A sum of squares for the ionic Hubbard model on a sawtooth ring of three triangles

The operator cᵢσ removes an electron of spin σ, with nᵢσ = c†ᵢσcᵢσ and nᵢ = nᵢ↑ + nᵢ↓. Summing over both spins, over all sites and over the bonds 1–2, 1–3, 1–5, 1–6, 2–3, 3–4, 3–5, 4–5, 5–6, H = −Σ t(c†ᵢσcⱼσ + h.c.) + Σ U nᵢ↑nᵢ↓ + Σ ε nᵢ. There are N particles. Enclose the lowest eigenvalue E₀ for
  (a) t = 1 on 1–3, 1–5, 3–5 and 3 elsewhere; U = 2; ε = 0 on sites 1, 3, 5 and 2 elsewhere; N = 6
  (b) t = 2 on 1–3, 1–5, 3–5 and 1 elsewhere; U = 2; ε = 0 on sites 1, 3, 5 and −3 elsewhere; N = 7

Bounds are rounded outwards (lower ones down, upper ones up). Percentages come from the rounded numbers as printed.

(a) The aim is to write the energy as a constant plus squares A†A, whose means cannot be negative. H is unchanged by complex conjugation, ↑ ↔ ↓ and the site permutations (1 3 5)(2 4 6) and (1 3)(4 6). Average the ground state over the group that these generate, and write ≃ between operators that then have equal means. Then H ≃ 12n₂↑ − 72c†₁↑c₂↑ − 12c†₁↑c₃↑ + 6n₁↑n₁↓ + 6n₂↑n₂↓. Take
  A₁ = c₃↑ − 2c₄↑ + 2c₅↑ − c₆↑
    A₁†A₁ = n₃↑ + 4n₄↑ + 4n₅↑ + n₆↑ − (2c†₃↑c₄↑ − 2c†₃↑c₅↑ + c†₃↑c₆↑ + 4c†₄↑c₅↑ − 2c†₄↑c₆↑ + 2c†₅↑c₆↑ + h.c.) ≃ 5n₁↑ + 5n₂↑ − 16c†₁↑c₂↑ + 4c†₁↑c₃↑ − 2c†₁↑c₄↑ + 4c†₂↑c₄↑
  A₂ = 9c†₁↑ + c†₂↑ − c†₃↑ + 6c†₅↑ + 9c†₆↑ − n₁↓c†₁↑
    A₂†A₂ = 200 − 81n₁↑ − 17n₁↓ − n₂↑ − n₃↑ − 36n₅↑ − 81n₆↑ + 17n₁↑n₁↓ − (9c†₁↑c₂↑ − 9c†₁↑c₃↑ + 54c†₁↑c₅↑ + 81c†₁↑c₆↑ − c†₂↑c₃↑ + 6c†₂↑c₅↑ + 9c†₂↑c₆↑ − 6c†₃↑c₅↑ − 9c†₃↑c₆↑ + 54c†₅↑c₆↑ − n₁↓c†₁↑c₂↑ + n₁↓c†₁↑c₃↑ − 6n₁↓c†₁↑c₅↑ − 9n₁↓c†₁↑c₆↑ + h.c.) ≃ 200 − 135n₁↑ − 82n₂↑ − 286c†₁↑c₂↑ − 78c†₁↑c₃↑ + 6c†₁↑c₄↑ − 18c†₂↑c₄↑ + 17n₁↑n₁↓ + 20n₁↑c†₁↓c₂↓ + 10n₁↑c†₁↓c₃↓
  A₃ = 4c†₁↓c₆↓ − 5n₁↑n₁↓
    A₃†A₃ = 16n₆↓ + 25n₁↑n₁↓ − 16n₁↓n₆↓ − (20n₁↑c†₁↓c₆↓ + h.c.) ≃ 16n₂↑ + 25n₁↑n₁↓ − 16n₁↑n₂↑ − 40n₁↑c†₁↓c₂↓
  (Σn − 6) ≃ −6 + 6n₁↑ + 6n₂↑, whose mean is 0
Let W = 18A₁†A₁ + 4A₂†A₂ + 2A₃†A₃ + 75(Σn − 6), and compare it with the energy term by term:
operator | coefficient in W | in 20H
c†₁↑c₂↑ | 18·(−16) + 4·(−286) = −1432 | −1440
c†₁↑c₃↑ | 18·4 + 4·(−78) = −240 | −240
n₁↑n₁↓ | 4·17 + 2·25 = 118 | 120
n₂↑n₂↓ | 0 | 120
n₂↑ | 18·5 + 4·(−82) + 2·16 + 75·6 = 244 | 240
n₁↑ | 18·5 + 4·(−135) + 75·6 = 0 | 0
c†₁↑c₄↑ | 18·(−2) + 4·6 = −12 | 0
c†₂↑c₄↑ | 18·4 + 4·(−18) = 0 | 0
n₁↑c†₁↓c₂↓ | 4·20 + 2·(−40) = 0 | 0
n₁↑c†₁↓c₃↓ | 4·10 = 40 | 0
n₁↑n₂↑ | 2·(−16) = −32 | 0
1 | 4·200 + 75·(−6) = 350 | 0
So 20H ≃ W − 350 − 4n₂↑ − 8c†₁↑c₂↑ + 12c†₁↑c₄↑ + 2n₁↑n₁↓ + 32n₁↑n₂↑ + 120n₂↑n₂↓ − 40n₁↑c†₁↓c₃↓. As ⟨W⟩ ≥ 0 and products of n's have means in [0, 1] and the other terms in [−½, ½], E₀ ≥ (−350 − 4 − 4 − 6 − 20)/20 = −96/5 = −19.2.

For an upper bound, fill the orthogonal orbitals (2, 2, 2, 1, 1, 1), (1, 0, −1, −1, 0, 1) and (−1, −2, −1, 2, 4, 2) with both spins. Then γᵢⱼ = ⟨c†ᵢcⱼ⟩ for one spin is the sum of vᵢvⱼ/|v|² over the orbitals v, so γ₁₁ = γ₃₃ = 11/20, γ₂₂ = 2/5, γ₄₄ = γ₆₆ = 9/20, γ₅₅ = 3/5, γ₁₂ = γ₂₃ = γ₄₅ = γ₅₆ = 1/3, γ₁₃ = 1/20, γ₁₅ = γ₃₅ = 0, γ₁₆ = γ₃₄ = 19/60. By Wick's theorem, ⟨nᵢnⱼ⟩ = γᵢᵢγⱼⱼ − γᵢⱼ², without the last term for opposite spins, so ⟨n₁↑n₁↓⟩ = ⟨n₃↑n₃↓⟩ = 121/400, ⟨n₂↑n₂↓⟩ = 4/25, ⟨n₄↑n₄↓⟩ = ⟨n₆↑n₆↓⟩ = 81/400, ⟨n₅↑n₅↓⟩ = 9/25. This gives −48·(1/3) − 4·(1/20) − 24·(19/60) = −119/5 from the hopping, 4·(121/400) + 2·(4/25) + 4·(81/400) + 2·(9/25) = 153/50 from the interaction and 4·(2/5) + 8·(9/20) = 26/5 from the site terms. So ⟨H⟩ = −15.54.

Hence −19.2 ≤ E₀ ≤ −15.54, a gap of 15% of the energy that the trial state gains by hopping (23.8). Numerically (uncertified) E₀ ≈ −15.8288, so the lower bound has 92% of the slack.

(b) Average as before. Then H ≃ −18n₂↑ − 24c†₁↑c₂↑ − 24c†₁↑c₃↑ + 6n₁↑n₁↓ + 6n₂↑n₂↓. Take
  A₁ = 9c₁↑ − 9c₃↑ + 2c₄↑ − 2c₆↑
    A₁†A₁ = 81n₁↑ + 81n₃↑ + 4n₄↑ + 4n₆↑ − (81c†₁↑c₃↑ − 18c†₁↑c₄↑ + 18c†₁↑c₆↑ + 18c†₃↑c₄↑ − 18c†₃↑c₆↑ + 4c†₄↑c₆↑ + h.c.) ≃ 162n₁↑ + 8n₂↑ − 72c†₁↑c₂↑ − 162c†₁↑c₃↑ + 72c†₁↑c₄↑ − 8c†₂↑c₄↑
  A₂ = 5c†₁↑ + 6c†₂↑ + 5c†₃↑ + 2c†₅↑
    A₂†A₂ = 90 − 25n₁↑ − 36n₂↑ − 25n₃↑ − 4n₅↑ − (30c†₁↑c₂↑ + 25c†₁↑c₃↑ + 10c†₁↑c₅↑ + 30c†₂↑c₃↑ + 12c†₂↑c₅↑ + 10c†₃↑c₅↑ + h.c.) ≃ 90 − 54n₁↑ − 36n₂↑ − 120c†₁↑c₂↑ − 90c†₁↑c₃↑ − 24c†₁↑c₄↑
  A₃ = 1 − n₂↑ − n₂↓ + n₂↑n₂↓
    A₃² = 1 − n₂↑ − n₂↓ + n₂↑n₂↓ ≃ 1 − 2n₂↑ + n₂↑n₂↓
Let W = A₁†A₁ + 3A₂†A₂ + 108A₃²:
operator | in W | in 18H
c†₁↑c₂↑ | −72 + 3·(−120) = −432 | −432
c†₁↑c₃↑ | −162 + 3·(−90) = −432 | −432
n₁↑n₁↓ | 0 | 108
n₂↑n₂↓ | 108 | 108
n₂↑ | 8 + 3·(−36) + 108·(−2) = −316 | −324
n₁↑ | 162 + 3·(−54) = 0 | 0
c†₁↑c₄↑ | 72 + 3·(−24) = 0 | 0
c†₂↑c₄↑ | −8 | 0
1 | 3·90 + 108 = 378 | 0
So 18H ≃ W − 378 − 8n₂↑ + 8c†₂↑c₄↑ + 108n₁↑n₁↓. Thus E₀ ≥ (−378 − 8 − 4)/18 = −65/3 ≥ −21.6667.

For an upper bound, take the product (unnormalized; a ket lists its sites' occupations 0, ↑, ↓ or 2, and its own creation operators stand in the order of those sites, ↑ before ↓):
  5|20↑0⟩ + 6|↑↓↑0⟩ − 4|↑020⟩ − 6|↑0↑↓⟩ − 5|↓↑↑0⟩ + 5|↓0↑↑⟩ + 5|02↑0⟩ − 4|0↑20⟩ − 6|0↑↑↓⟩ + 6|0↓↑↑⟩ − 4|002↑⟩ + 5|00↑2⟩ on sites 1, 3, 4 and 5, with ⟨c†₁↑c₃↑⟩ = ⟨c†₁↑c₅↑⟩ = 107/317, ⟨c†₁↓c₃↓⟩ = ⟨c†₁↓c₅↓⟩ = 85/317, ⟨c†₃↑c₄↑⟩ = ⟨c†₄↑c₅↑⟩ = 0, ⟨c†₃↓c₄↓⟩ = ⟨c†₄↓c₅↓⟩ = 68/317, ⟨c†₃↑c₅↑⟩ = 101/317, ⟨c†₃↓c₅↓⟩ = 96/317, ⟨n₁↑n₁↓⟩ = ⟨n₃↑n₃↓⟩ = ⟨n₅↑n₅↓⟩ = 25/317, ⟨n₄↑n₄↓⟩ = ⟨n₄↓⟩ = 48/317, ⟨n₄↑⟩ = 1
  |2⟩ on site 2
  |2⟩ on site 6
The blocks are created one after another. Between two of them, hopping has mean 0, and densities are independent. This gives −8·(107/317) − 8·(85/317) − 4·(68/317) − 4·(101/317) − 4·(96/317) = −2596/317 from the hopping, 6·(25/317) + 4 + 2·(48/317) = 1514/317 from the interaction and −15 − 3·(48/317) = −4899/317 from the site terms. So ⟨H⟩ = −5981/317 ≤ −18.8675.

Hence −21.6667 ≤ E₀ ≤ −18.8675, a gap of 34% of the energy that the trial state gains by hopping (8.189). Numerically E₀ ≈ −20.5127, so the upper bound has 59% of the slack.